Bazley's projection for a perturbed oscillator in three dimensions

(a) A particle in three dimensions has H = −∇² + V with V = V₀ + P, V₀ = r²/4 and P = 1/(2(r² + 4)) (ħ²/2m = 1). E₀ is its lowest energy. Bound E₀ from below using only matrix elements of 1/P.
(b) As in (a), with V₀ = r².

Bounds are rounded outwards (lower ones down, upper ones up). Gaps and percentages come from the rounded numbers as printed.

(a) The ground state has no node, so work among radial states. Here ∇²ψ = ψ″ + 2ψ′/r, with weight r².

With V₀ alone the levels are eₙ = (1/2)(4n + 3), so E₀ ≥ 3/2. As P > 0, Cauchy–Schwarz gives P ≥ Σ|φᵢ⟩(M⁻¹)ᵢⱼ⟨φⱼ| over the first few eigenfunctions, with Mᵢⱼ = (φᵢ, φⱼ/P). This leaves all other levels unmoved. Here 1/P = 2r² + 8. In units of ‖φ₀‖², integrals are averages over e^(−r²/2), with ⟨rⁿ⁺²⟩/⟨rⁿ⟩ = n + 3.

Start with φ₀ = e^(−r²/4):
  M₀₀ = ⟨8 + 2r²⟩ = 8 + 6 = 14
The lowest level moves to 3/2 + 1/14 = 11/7, which is under e₁ = 7/2 and so bounds E₀.

Add φ₁ = (1 − r²/3)e^(−r²/4), of energy 7/2 and squared norm 2/3:
  M₀₁ = ⟨8 − 2r²/3 − 2r⁴/3⟩ = 8 − 2 − 10 = −4
  M₁₁ = ⟨8 − 10r²/3 − 4r⁴/9 + 2r⁶/9⟩ = 8 − 10 − 20/3 + 70/3 = 44/3
On this span the operator is diag(e) + M⁻¹diag(‖φ‖²) = [[112/71, 1/71], [3/142, 252/71]]. Its characteristic equation 142E² − 728E + 795 = 0 has no root below 1.5773, which is under e₂ = 11/2 and so bounds E₀.

Add φ₂ = (1 − 2r²/3 + r⁴/15)e^(−r²/4), of energy 11/2 and squared norm 8/15:
  M₀₂ = ⟨8 − 10r²/3 − 4r⁴/5 + 2r⁶/15⟩ = 8 − 10 − 12 + 14 = 0
  M₁₂ = ⟨8 − 6r² + 14r⁴/45 + 2r⁶/5 − 2r⁸/45⟩ = 8 − 18 + 14/3 + 42 − 42 = −16/3
  M₂₂ = ⟨8 − 26r²/3 + 88r⁴/45 + 4r⁶/9 − 32r⁸/225 + 2r¹⁰/225⟩ = 8 − 26 + 88/3 + 140/3 − 672/5 + 462/5 = 16
On this span the operator is diag(e) + M⁻¹diag(‖φ‖²) = [[292/185, 3/185, 4/925], [9/370, 658/185, 14/925], [3/370, 7/370, 5123/925]]. Its characteristic equation 1850E³ − 19746E² + 62999E − 57515 = 0 has no root below 1.57817, which is under e₃ = 15/2 and so bounds E₀.

Upper bound. Take ψ = (4 + r²)φ with φ = e^(−3r²/8), where the prefactor cancels the denominator of P. Averaging over the normalized φ², ⟨rⁿ⁺²⟩/⟨rⁿ⟩ = 2(n + 3)/3, so ⟨r²⟩ = 2, ⟨r⁴⟩ = 20/3 and ⟨r⁶⟩ = 280/9. Then
  norm = ⟨r⁴ + 8r² + 16⟩ = 20/3 + 16 + 16 = 116/3
  kinetic = ⟨9r⁶/16 + 3r⁴/2 + r²⟩ = 35/2 + 10 + 2 = 59/2
  potential = ⟨r⁶/4 + 2r⁴ + 9r²/2 + 2⟩ = 70/9 + 40/3 + 9 + 2 = 289/9
and E₀ ≤ (59/2 + 289/9)/(116/3) = 1109/696 < 1.59340.

So 1.57817 ≤ E₀ ≤ 1.59340, a gap of 19% of the shift that P causes (0.0784). Numerically (uncertified) E₀ ≈ 1.578401. On the same scale the lower bounds 1.50000, 1.57142, 1.57730 and 1.57817 miss it by 100%, 8.9%, 1.4% and 0.29%, and the upper by 19%.

(b) With V₀ alone the levels are eₙ = 4n + 3, so E₀ ≥ 3. Here 1/P = 2r² + 8. In units of ‖φ₀‖², integrals are averages over e^(−r²), with ⟨rⁿ⁺²⟩/⟨rⁿ⟩ = (n + 3)/2.

Start with φ₀ = e^(−r²/2):
  M₀₀ = ⟨8 + 2r²⟩ = 8 + 3 = 11
The lowest level moves to 3 + 1/11 = 34/11, which is under e₁ = 7 and so bounds E₀.

Add φ₁ = (1 − 2r²/3)e^(−r²/2), of energy 7 and squared norm 2/3:
  M₀₁ = ⟨8 − 10r²/3 − 4r⁴/3⟩ = 8 − 5 − 5 = −2
  M₁₁ = ⟨8 − 26r²/3 + 8r⁴/9 + 8r⁶/9⟩ = 8 − 13 + 10/3 + 35/3 = 10
On this span the operator is diag(e) + M⁻¹diag(‖φ‖²) = [[164/53, 2/159], [1/53, 1124/159]]. Its characteristic equation 159E² − 1616E + 3478 = 0 has no root below 3.09427, which is under e₂ = 11 and so bounds E₀.

Add φ₂ = (1 − 4r²/3 + 4r⁴/15)e^(−r²/2), of energy 11 and squared norm 8/15:
  M₀₂ = ⟨8 − 26r²/3 − 8r⁴/15 + 8r⁶/15⟩ = 8 − 13 − 2 + 7 = 0
  M₁₂ = ⟨8 − 14r² + 236r⁴/45 + 8r⁶/9 − 16r⁸/45⟩ = 8 − 21 + 59/3 + 35/3 − 21 = −8/3
  M₂₂ = ⟨8 − 58r²/3 + 592r⁴/45 − 16r⁶/15 − 64r⁸/75 + 32r¹⁰/225⟩ = 8 − 29 + 148/3 − 14 − 252/5 + 231/5 = 152/15
On this span the operator is diag(e) + M⁻¹diag(‖φ‖²) = [[8668/2801, 38/2801, 8/2801], [57/2801, 19816/2801, 44/2801], [15/2801, 55/2801, 30970/2801]]. Its characteristic equation 2801E³ − 59454E² + 376262E − 678020 = 0 has no root below 3.09453, which is under e₃ = 15 and so bounds E₀.

Upper bound. Take ψ = (4 + r²)φ with φ = e^(−2r²/3), where the prefactor cancels the denominator of P. Averaging over the normalized φ², ⟨rⁿ⁺²⟩/⟨rⁿ⟩ = 3(n + 3)/8, so ⟨r²⟩ = 9/8, ⟨r⁴⟩ = 135/64 and ⟨r⁶⟩ = 2835/512. Then
  norm = ⟨r⁴ + 8r² + 16⟩ = 135/64 + 9 + 16 = 1735/64
  kinetic = ⟨16r⁶/9 + 80r⁴/9 + 100r²/9⟩ = 315/32 + 75/4 + 25/2 = 1315/32
  potential = ⟨r⁶ + 8r⁴ + 33r²/2 + 2⟩ = 2835/512 + 135/8 + 297/16 + 2 = 22003/512
and E₀ ≤ (1315/32 + 22003/512)/(1735/64) = 43043/13880 < 3.10109.

So 3.09453 ≤ E₀ ≤ 3.10109, a gap of 6.9% of the shift that P causes (0.0946). Numerically (uncertified) E₀ ≈ 3.094573. On the same scale the lower bounds 3.00000, 3.09090, 3.09427 and 3.09453 miss it by 100%, 3.9%, 0.32% and 0.045%, and the upper by 6.9%.